A lower bound worked in full for H₂AlPH, (3e, 3o)

The model geometry is Cs, with these bond lengths in Å: Al–P 2.34; Al–H1, Al–H2 1.59; P–H3 1.44. Angles: H1–Al–P 120°, H3–P–Al 90°. Dihedral: H1–Al–P–H3 91°. H is the Coulomb Hamiltonian of 3 electrons in the 3 natural orbitals of a ²A″ CASSCF/cc-pVDZ solution, with 14 inner orbitals (11 a′, 3 a″) kept full.

Orbitals (Cs labels; main atomic weights):
1 (a′): σ(P–H3); P 3p 48%, H3 1s 47%
2 (a″): P 3p
3 (a′): σ*(P–H3); H3 1s 48%, P 3p 40%

With E_pq = Σ_σ a†_pσ a_qσ, and leaving out the constant energy of the nuclei and inner orbitals, H = Σ h_pq E_pq + ½ Σ (pq|rs)(E_pq E_rs − δ_qr E_ps). The integrals below, rounded to whole millihartrees (mEh), define this finite model, whose lower bounds say nothing about the continuum. Those not related to them by permutation symmetry are zero.
h₁₁ = −1398, h₂₂ = −1019, h₃₃ = −793, h₁₃ = 54
(11|11) = 533, (22|22) = 403, (33|33) = 547, (11|22) = 339, (11|33) = 521, (22|33) = 346
(12|12) = 15, (13|13) = 138, (23|23) = 19
(11|13) = −93, (12|23) = 13, (13|22) = 44, (13|33) = −108

Enclose its lowest doublet energy E by a trial state and a certificate short enough to check.

Energy bounds are rounded outwards (lower ones down, upper ones up), and floors on eigenvalues and the certificate's constant are rounded down. Gaps come from the printed energies.

The determinant Φ with occupations |210⟩ has E₀ = 2h₁₁ + h₂₂ + (11|11) + 2(11|22) − (12|12) = −2619. These orthogonal functions have its spin:
E₃₁²Φ/2, with coupling to Φ (13|13) = 138, lies −2h₁₁ + 2h₃₃ − (11|11) + (33|33) − 2(11|22) + 2(22|33) + (12|12) − (23|23) = 1234 above it
E₃₂E₂₁Φ, with squared norm 2 and coupling to Φ h₁₃ + (11|13) + (12|23) + (13|22) = 18
On Φ and these, H − E₀ has the lower triangle [0; 138, 1234; 18, −36, 1115]. The coefficients 1, −0.11, −0.02 give E ≤ −2619 − 15.861/1.0129 ≤ −2634.65. Full CI, which is numerically exact, gives E ≤ −2634.850, so the correlation energy E₀ − E is 15.850 mEh.

On 3 electrons, H is a sum over pairs of K = (h + h′)/2 + v, where h and h′ act on the pair's two electrons and v is their repulsion. A doublet has on average 1.5 singlet and 1.5 triplet pairs. Each costs at least K's lowest eigenvalue for its spin (the D condition). The normalized pair 11 has 2×(−1398)/2 + 533 = −865.0, and 12 has (−1398 − 1019)/2 + 339 ± 15. Here are K's blocks, as rounded lower triangles, each with a floor on its eigenvalues that was proved by exact elimination.
Singlet 11, 13, 22, 33: [−865.0; −93.3, −436.5; 15.0, 18.4, −616.0; 138.0, −114.6, 19.0, −246.0] ≥ −905.4
Singlet 12, 23: [−854.5; 84.0, −541.0] ≥ −875.6
Triplet 12, 23: [−884.5; −58.0, −579.0] ≥ −895.2
Triplet 13: −712.5
So E ≥ −1.5×905.4 − 1.5×895.2 = −2700.9, a gap of 417% of the correlation energy.

Holes give the Q condition. The full shell has the Fock elements F₁₁ = −1398 + 533 + 2×339 − 15 + 2×521 − 138 = 702, F₂₂ = −1019 + 403 + 2×339 − 15 + 2×346 − 19 = 720, F₃₃ = −793 + 547 + 2×521 − 138 + 2×346 − 19 = 1331 and F₁₃ = −72, and the energy tr(h + F) = −457. Its 3 holes have −F for h and the same repulsion, and form 1.5 singlet and 1.5 triplet pairs.
Singlet 11, 13, 22, 33: [−169.0; −80.6, −357.5; 15.0, 18.4, −317.0; 138.0, −101.8, 19.0, −784.0] ≥ −829.3
Singlet 12, 23: [−357.0; 93.0, −660.5] ≥ −686.8
Triplet 12, 23: [−387.0; −67.0, −698.5] ≥ −712.3
Triplet 13: −633.5
So E ≥ −457 − 1.5×829.3 − 1.5×712.3 = −2769.4, a gap of 849%.

Subtracting squares first does better. Let γ_pq = ⟨E_pq⟩ and Γ_pq,rs = Σ_στ ⟨a†_pσ a†_qτ a_sτ a_rσ⟩ = Γ_qp,sr = Γ_rs,pq in a real state, so that ⟨H⟩ = Σ h_pq γ_pq + ½ Σ (pr|qs) Γ_pq,rs. ‖B‖² is ⟨B†B⟩ summed over any spin components, P†_pq = a†_p↑a†_q↓ + a†_q↑a†_p↓ (one term if p = q), and σ_pq = a†_p σ a_q with Pauli's matrices.
s₁ = ‖P†₁₃ − 0.7P†₁₁ − 0.08P†₃₃‖² = 2.4964 − 1.49γ₁₁ − 1.0064γ₃₃ + 1.56γ₁₃ + 0.245Γ₁₁,₁₁ + Γ₁₃,₁₃ + Γ₁₃,₃₁ + 0.0032Γ₃₃,₃₃ − 1.4Γ₁₁,₁₃ + 0.056Γ₁₁,₃₃ − 0.16Γ₁₃,₃₃
s₂ = ‖P†₂₂ + 0.24P†₁₁‖² = 1.0576 − 0.0576γ₁₁ − γ₂₂ + 0.0288Γ₁₁,₁₁ + 0.5Γ₂₂,₂₂ + 0.24Γ₁₁,₂₂
s₃ = ‖σ₁₃ − 0.11σ₃₁ − 0.04σ₂₂‖² = 0.0363γ₁₁ + 0.0048γ₂₂ + 3γ₃₃ − 2.0242Γ₁₃,₁₃ − 1.0121Γ₁₃,₃₁ − 0.0048Γ₂₂,₂₂ + 0.66Γ₁₁,₃₃ + 0.1424Γ₁₂,₂₃ + 0.0712Γ₁₂,₃₂

In ⟨H⟩ − 164.7s₁ − 51.4s₂ − 177.5s₃, these coefficients change:
constant: −2.4964×164.7 − 1.0576×51.4 ≥ −465.52
γ₁₁: −1398 + 1.49×164.7 + 0.0576×51.4 − 0.0363×177.5 ≈ −1156.08
γ₂₂: −1019 + 51.4 − 0.0048×177.5 ≈ −968.45
γ₃₃: −793 + 1.0064×164.7 − 3×177.5 ≈ −1159.75
γ₁₃: 108 − 1.56×164.7 ≈ −148.93
Γ₁₁,₁₁: 266.5 − 0.245×164.7 − 0.0288×51.4 ≈ 224.67
Γ₁₃,₁₃: 521 − 164.7 + 2.0242×177.5 ≈ 715.6
Γ₁₃,₃₁: 138 − 164.7 + 1.0121×177.5 ≈ 152.95
Γ₂₂,₂₂: 201.5 − 0.5×51.4 + 0.0048×177.5 ≈ 176.65
Γ₃₃,₃₃: 273.5 − 0.0032×164.7 ≈ 272.97
Γ₁₁,₁₃: −186 + 1.4×164.7 = 44.58
Γ₁₁,₂₂: 15 − 0.24×51.4 ≈ 2.66
Γ₁₁,₃₃: 138 − 0.056×164.7 − 0.66×177.5 ≈ 11.63
Γ₁₂,₂₃: 26 − 0.1424×177.5 ≈ 0.72
Γ₁₂,₃₂: 88 − 0.0712×177.5 ≈ 75.36
Γ₁₃,₃₃: −216 + 0.16×164.7 ≈ −189.65
Sharing each, unrounded, among its equal moments gives new integrals, and a new K.
Singlet 11, 13, 22, 33: [−706.74; −21.13, −289.37; 2.66, 18.38, −615.15; 11.63, −186.76, 19.00, −613.80] ≥ −708.35
Singlet 12, 23: [−708.27; 0.81, −699.10] ≥ −708.35
Triplet 12, 23: [−738.27; −0.09, −737.10] ≥ −738.28
Triplet 13: at least −595.27
So E ≥ −465.52 − 1.5×708.35 − 1.5×738.28 ≥ −2635.47, a gap of 3.9%, and with the short trial state −2635.47 ≤ E ≤ −2634.65.

What each square buys, with the weights optimized afresh each time:
square | E ≥ with those up to it | E ≥ with all but it
s₁ | −2649.1 | −2698.4
s₂ | −2648.3 | −2649.1
s₃ | −2635.5 | −2648.3

A semidefinite program over all squares of aa, a†a† and a†a (DQG) certifies −2635.039 (a gap of 1.2%, in 0.02 s). Adding T1 and T2′, the sums of two squares of cubic operators whose three-electron terms cancel, gives −2634.851 (exact but for rounding).